Sums of squares for a spin-½ chain with XYY, YYX, XZ and ZX terms

Each site n ∈ ℤ has a spin ½, with Pauli matrices Xₙ, Yₙ, Zₙ, and

H = Σₙ [XₙYₙ₊₁Yₙ₊₂ + YₙYₙ₊₁Xₙ₊₂ + XₙZₙ₊₁ + ZₙXₙ₊₁].

Bound the ground-state energy per site, e, by writing H as a constant plus squares.

Bounds are rounded outwards (lower ones down, upper ones up), but values after ≈ are rounded to the nearest. Gaps come from the printed numbers.

Term by term, e ≥ −4. Anticommuting terms do better, with a term shared among its translates where that helps: (0.5X₁Y₂Y₃ + X₁Z₂ + 0.5X₂Y₃Y₄)² = 1.5 and (0.5Y₁Y₂X₃ + 0.5Y₂Y₃X₄ + Z₃X₄)² = 1.5, so e ≥ −√1.5 − √1.5 ≥ −2.450.

A square A†A has a nonnegative mean, and a Pauli string's lies in [−1, 1]. Write ≃ for equality once summed over translates.
A = 7 + 4X₁Z₂ + 2X₂Z₃ + 2X₁Y₂Y₃ + 4X₂Y₃Y₄ has A†A = 89 + 56X₁Z₂ + 28X₂Z₃ + 28X₁Y₂Y₃ + 8X₁Z₂X₃ + 56X₂Y₃Y₄ ≃ 89 + 84X₁Z₂ + 84X₁Y₂Y₃ + 8X₁Z₂X₃.
B = 7 + 4Z₂X₃ + 2Z₃X₄ + 4Y₁Y₂X₃ + 2Y₃Y₄X₅ has B†B = 89 + 56Z₂X₃ + 28Z₃X₄ + 56Y₁Y₂X₃ + 8X₃Z₄X₅ + 28Y₃Y₄X₅ ≃ 89 + 84Z₁X₂ + 8X₁Z₂X₃ + 84Y₁Y₂X₃.
The summand of H is then ≃ (1/84) A†A + (1/84) B†B − 89/42 − (4/21) X₁Z₂X₃, so e ≥ −89/42 − 4/21 = −97/42 ≈ −2.3095.

A better choice:
C = Y₁ + iX₂ − 2iX₁X₂ + 4Y₂X₃ − 2iY₂Y₃X₄ has C†C = 26 − 4X₁ − 4Z₁X₂ + 8Z₂X₃ + 16Z₃X₄ − 16X₁Z₂X₃ + 8Y₁Y₂X₃ ≃ 26 − 4X₁ + 20Z₁X₂ − 16X₁Z₂X₃ + 8Y₁Y₂X₃.
D = 9 + 3X₂Z₃ + 5X₃Z₄ + 3X₁Y₂Y₃ + 5X₃Y₄Y₅ has D†D = 149 + 54X₂Z₃ + 90X₃Z₄ + 54X₁Y₂Y₃ + 18X₁Z₂X₃ + 90X₃Y₄Y₅ ≃ 149 + 144X₁Z₂ + 144X₁Y₂Y₃ + 18X₁Z₂X₃.
E = 2 − 6iY₁ + 3X₂ − 10iY₂X₃ + 5Z₃X₄ − 4Y₂Y₃X₄ has E†E = 190 + 12X₂ + 60Z₂X₃ + 100Z₃X₄ + 120Y₁Y₂X₃ + 30X₂Z₃X₄ + 84Y₂Y₃X₄ ≃ 190 + 12X₁ + 160Z₁X₂ + 30X₁Z₂X₃ + 204Y₁Y₂X₃.
The summand of H is then ≃ 0.0157 C†C + 0.0069 D†D + 0.00429 E†E − 2.2514 + 0.01132 X₁ + 0.0064 X₁Z₂ − 0.0004 Z₁X₂ + 0.0064 X₁Y₂Y₃ − 0.0017 X₁Z₂X₃ − 0.00076 Y₁Y₂X₃, so e ≥ −2.27838, after subtracting the sizes of the leftover strings.

Matrix-product states of bond dimension χ give e ≤ −2.004 (χ = 2), −2.030 (χ = 4) and −2.031 (χ = 8 to 32). From its unrounded means, the best has ⟨C†C⟩ = 2.1, ⟨D†D⟩ = 15 and ⟨E†E⟩ = 22.5. With their weights these contribute 0.033 + 0.104 + 0.097 = 0.234 to its excess of about 0.247 over −2.27838, and the leftover strings the rest. The best product state found has −1.076, which puts the correlation energy at about 0.955. Gaps to −2.031 below are fractions of that.

A semidefinite program finds the best squares built from all strings, of limited length, in a window of sites, with leftover terms of H bounded by their size:

most factors | most sites spanned | window | strings | e ≥ | gap | time
1 | 1 | 4 | 13 | −4 | 206% | 0.02 s
1 | 1 | 12 | 37 | −4 | 206% | 0.03 s
2 | 2 | 4 | 40 | −2.197 | 17% | 0.03 s
2 | 2 | 10 | 112 | −2.148 | 12% | 0.4 s
2 | 3 | 6 | 100 | −2.071 | 4.2% | 0.3 s
3 | 3 | 4 | 112 | −2.106 | 7.9% | 0.2 s
3 | 3 | 6 | 208 | −2.051 | 2.1% | 3 s
2 | 3 | 10 | 184 | −2.057 | 2.7% | 3 s

So −2.051 ≤ e ≤ −2.031. The lower bound comes from the row (3, 3, 6), by a separate certificate that is not printed. The row (2, 3, 6) falls from −2.071 to −2.090 when the squares may not use Yₙ anywhere, −2.085 without Xₙ, −2.084 without XₙYₙ₊₁, −2.084 without YₙXₙ₊₁, −2.084 without XₙXₙ₊₂, −2.077 without ZₙYₙ₊₁, −2.077 without YₙZₙ₊₁ and −2.076 without ZₙXₙ₊₁. Other strings, which it uses no more than these, were not tested.

uncertified mean | best row's optimum | trial state
XₙYₙ₊₁Yₙ₊₂ | −0.475 | −0.447
YₙYₙ₊₁Xₙ₊₂ | −0.475 | −0.447
XₙZₙ₊₁ | −0.551 | −0.569
ZₙXₙ₊₁ | −0.551 | −0.569
Xₙ | −0.447 | −0.480
XₙZₙ₊₁Xₙ₊₂ | 0.673 | 0.681